Where Temple's bound loses for ¹A₁g, ³Eu and ¹Eu in He₄⁶⁺ (square, R = 0.8 bohr)

Two electrons move in the continuum around fixed nuclei: He(1), He(2), He(3) and He(4) go round a square of side R, where R = 0.8. In atomic units Ĥ = h₁ + h₂ + 1/r₁₂, with h = −∇²/2 − 2/r_He(1) − 2/r_He(2) − 2/r_He(3) − 2/r_He(4). Energies omit the nuclear repulsion, 4·4/0.8 + 2·4/1.1314 ≈ 27.071. The point group is D4h, with He(1) at (0.57, 0, 0), He(2) at (0, 0.57, 0), He(3) at (−0.57, 0, 0) and He(4) at (0, −0.57, 0). In each of the sectors ¹A₁g (totally symmetric), ³Eu (transforming like x) and ¹Eu, the levels are E₀ ≤ E₁ ≤ …, with each multiplet counted once. How is a trial function's residual spread over kinetic energy, and what does weighting it gain?

Bounds are rounded outwards (lower ones and ρ down, upper ones up), and gaps and percentages come from the printed numbers. Gaps, w and w·m are rounded up, and shares of ‖r‖² down.

Certified lower bounds on the levels of h include −10.034 (1a₁g), −7.028 (1eu), −4.222 (2a₁g), −3.156 (2eu) and −2.095 (3eu). Their sums bound the levels of Ĥ, as the repulsion is positive. Bazley's projection, 1/r₁₂ ≥ (Q r₁₂ Q)⁻¹ with Q spanned by the pairs of 37 orbitals, restores part of it:

sector | some low configurations without repulsion | Bazley's E₀ ≥ | Bazley's E₁ ≥
¹A₁g | (1a₁g)² −20.068, 1a₁g 2a₁g −14.256, (1eu)² −14.056 | −18.699 | −13.440
³Eu | 1a₁g 1eu −17.062, 1a₁g 2eu −13.190, 1a₁g 3eu −12.129 | −16.113 | −12.606
¹Eu | 1a₁g 1eu −17.062, 1a₁g 2eu −13.190, 1a₁g 3eu −12.129 | −15.679 | −12.567

For a normalized ψ of K symmetrized correlated Gaussians, λ = ⟨Ĥ⟩ is an upper bound and r = (Ĥ − λ)ψ is the residual. If λ < ρ ≤ E₁, then (Ĥ − E₀)(Ĥ − ρ) ≥ 0, which gives Temple's E₀ ≥ λ − ‖r‖²/(ρ − λ). Even with half its kinetic energy, h is certified to stay above −12.4. So with T the electrons' kinetic energy and any s > 0, Ĥ + c ≥ (T + s)/2 for c = 24.8 + s/2. Dividing the product by Ĥ + c discounts the residual's short wavelengths, and gives the weighted bound E₀ ≥ λ − μ(ρ + c)/(ρ − λ) for a certified μ ≥ 2⟨r|(T + s)⁻¹|r⟩. Both norms are rounded up far enough to cover the rounding of λ.

Both norms come from m(t) = ⟨r|exp(−tT)|r⟩, in which kinetic energies above about 1/t are damped: ‖r‖² = m(0), and μ must be at least 2∫exp(−st)m(t)dt over t > 0. That integrand is convex, so trapezoids overestimate it, and any μ ≥ Σ w·m will do. The weight w is exp(−st) times the lengths of the intervals beside t, with 2/s for the unbounded one. Each sector's first table has m for several bases, and that sum for the largest, all rounded up. Its second compares some smaller bases' gaps with their error, estimated by the height δ of their λ above the best one.

¹A₁g has ρ = −13.44, s = 5 and c = 27.3:

t | m, K = 8 | m, K = 32 | m, K = 128 | w | w·m
0 | 5.43 | 0.862 | 0.155 | 1.00×10⁻⁶ | 1.55×10⁻⁷
1×10⁻⁶ | not computed | not computed | 0.0118 | 5.00×10⁻⁶ | 5.90×10⁻⁸
5×10⁻⁶ | not computed | not computed | 0.00359 | 1.90×10⁻⁵ | 6.83×10⁻⁸
2×10⁻⁵ | not computed | 0.125 | 0.00132 | 9.50×10⁻⁵ | 1.26×10⁻⁷
0.0001 | 2.68 | 0.0515 | 0.000469 | 0.000480 | 2.26×10⁻⁷
0.0005 | 1.08 | 0.0154 | 0.000157 | 0.00190 | 2.99×10⁻⁷
0.002 | 0.360 | 0.00551 | 5.93×10⁻⁵ | 0.00941 | 5.59×10⁻⁷
0.01 | 0.110 | 0.00145 | 1.46×10⁻⁵ | 0.0457 | 6.68×10⁻⁷
0.05 | 0.0194 | 0.000190 | 1.87×10⁻⁶ | 0.148 | 2.77×10⁻⁷
0.2 | 0.00162 | 1.98×10⁻⁵ | 1.63×10⁻⁷ | 0.203 | 3.31×10⁻⁸

The sum is at most 2.48×10⁻⁶. With μ = 2.48×10⁻⁶ and λ = −18.62507047 the gap is 2.48×10⁻⁶·13.86/5.18507047 ≤ 0.00000663, against Temple's 0.155/5.18507047 ≤ 0.0299. So E₀ ∈ [−18.62507710, −18.62507047].

K | λ | δ | ‖r‖² | μ | Temple gap/δ | weighted gap/δ
2 | −18.549 | 0.0761 | 13.0 | 0.174 | 33 | 6.2
4 | −18.600 | 0.0251 | 8.82 | 0.0582 | 68 | 6.2
8 | −18.6185 | 0.00657 | 5.43 | 0.0155 | 160 | 6.3
16 | −18.62423 | 0.000840 | 2.51 | 0.00228 | 576 | 7.3
32 | −18.624986 | 8.45×10⁻⁵ | 0.862 | 0.000234 | 1967 | 7.4

³Eu has ρ = −12.606, s = 5 and c = 27.3:

t | m, K = 8 | m, K = 32 | m, K = 128 | w | w·m
0 | 7.75 | 1.85 | 0.438 | 5.00×10⁻⁶ | 2.19×10⁻⁶
5×10⁻⁶ | not computed | not computed | 0.0465 | 2.00×10⁻⁵ | 9.30×10⁻⁷
2×10⁻⁵ | not computed | not computed | 0.0151 | 9.50×10⁻⁵ | 1.44×10⁻⁶
0.0001 | not computed | 0.251 | 0.00489 | 0.000480 | 2.35×10⁻⁶
0.0005 | 2.65 | 0.0986 | 0.00159 | 0.00190 | 3.03×10⁻⁶
0.002 | 1.02 | 0.0385 | 0.000529 | 0.00941 | 4.98×10⁻⁶
0.01 | 0.330 | 0.00999 | 0.000131 | 0.0457 | 5.99×10⁻⁶
0.05 | 0.0525 | 0.00154 | 1.35×10⁻⁵ | 0.148 | 2.00×10⁻⁶
0.2 | 0.00398 | 0.000124 | 8.86×10⁻⁷ | 0.203 | 1.80×10⁻⁷

The sum is at most 2.31×10⁻⁵. With μ = 2.31×10⁻⁵ and λ = −16.0936903 the gap is 2.31×10⁻⁵·14.694/3.4876903 ≤ 0.0000974, against Temple's 0.438/3.4876903 ≤ 0.126. So E₀ ∈ [−16.0937877, −16.0936903].

K | λ | δ | ‖r‖² | μ | Temple gap/δ | weighted gap/δ
2 | −15.880 | 0.214 | 16.9 | 0.393 | 24 | 8.2
4 | −16.033 | 0.0607 | 11.3 | 0.120 | 54 | 8.5
8 | −16.074 | 0.0197 | 7.75 | 0.0423 | 113 | 9.1
16 | −16.0900 | 0.00369 | 3.56 | 0.00843 | 277 | 9.6
32 | −16.09309 | 0.000600 | 1.85 | 0.00157 | 884 | 11

¹Eu has ρ = −12.567, s = 5 and c = 27.3:

t | m, K = 8 | m, K = 32 | m, K = 128 | w | w·m
0 | 7.96 | 1.99 | 0.357 | 5.00×10⁻⁶ | 1.79×10⁻⁶
5×10⁻⁶ | not computed | not computed | 0.0361 | 2.00×10⁻⁵ | 7.22×10⁻⁷
2×10⁻⁵ | not computed | not computed | 0.0143 | 9.50×10⁻⁵ | 1.36×10⁻⁶
0.0001 | not computed | 0.334 | 0.00479 | 0.000480 | 2.30×10⁻⁶
0.0005 | 3.14 | 0.126 | 0.00159 | 0.00190 | 3.03×10⁻⁶
0.002 | 1.39 | 0.0477 | 0.000645 | 0.00941 | 6.07×10⁻⁶
0.01 | 0.424 | 0.0142 | 0.000187 | 0.0457 | 8.55×10⁻⁶
0.05 | 0.0812 | 0.00212 | 2.55×10⁻⁵ | 0.148 | 3.78×10⁻⁶
0.2 | 0.00668 | 0.000199 | 2.59×10⁻⁶ | 0.203 | 5.26×10⁻⁷

The sum is at most 2.82×10⁻⁵. With μ = 2.82×10⁻⁵ and λ = −15.577618 the gap is 2.82×10⁻⁵·14.733/3.010618 ≤ 0.000139, against Temple's 0.357/3.010618 ≤ 0.119. So E₀ ∈ [−15.577757, −15.577618].

K | λ | δ | ‖r‖² | μ | Temple gap/δ | weighted gap/δ
1 | −15.010 | 0.568 | 19.4 | 0.870 | 14 | 9.2
2 | −15.332 | 0.246 | 16.7 | 0.441 | 25 | 9.6
4 | −15.497 | 0.0806 | 11.8 | 0.162 | 50 | 10
8 | −15.550 | 0.0276 | 7.96 | 0.0560 | 97 | 10
16 | −15.5714 | 0.00622 | 4.00 | 0.0138 | 214 | 11

At most 2.72 m(t) of ‖r‖² can lie at kinetic energies T < 1/t, so the rest lies higher. That share is shown for the largest basis, using a lower bound on its ‖r‖². The table also gives the factors by which the error and the two norms fall as K grows, and the enclosure's width relative to the ionization energy (the ion's ground energy, from a separate trial function, less this level's upper bound: −10.033 + 18.625 = 8.592 for ¹A₁g, −10.033 + 16.093 = 6.060 for ³Eu, −10.033 + 15.577 = 5.544 for ¹Eu).

sector | share of ‖r‖² | K | δ falls by | μ by | ‖r‖² by | width | seconds for the largest basis
¹A₁g | 1 − 2.72·0.0118/0.154 ≥ 79% at T > 1000000 | 8 → 32 | 78 | 66 | 6.3 | 0.000077% | 100
³Eu | 1 − 2.72·0.0465/0.436 ≥ 70% at T > 200000 | 8 → 32 | 33 | 27 | 4.2 | 0.0016% | 52
¹Eu | 1 − 2.72·0.0361/0.356 ≥ 72% at T > 200000 | 4 → 16 | 13 | 12 | 3.0 | 0.0025% | 47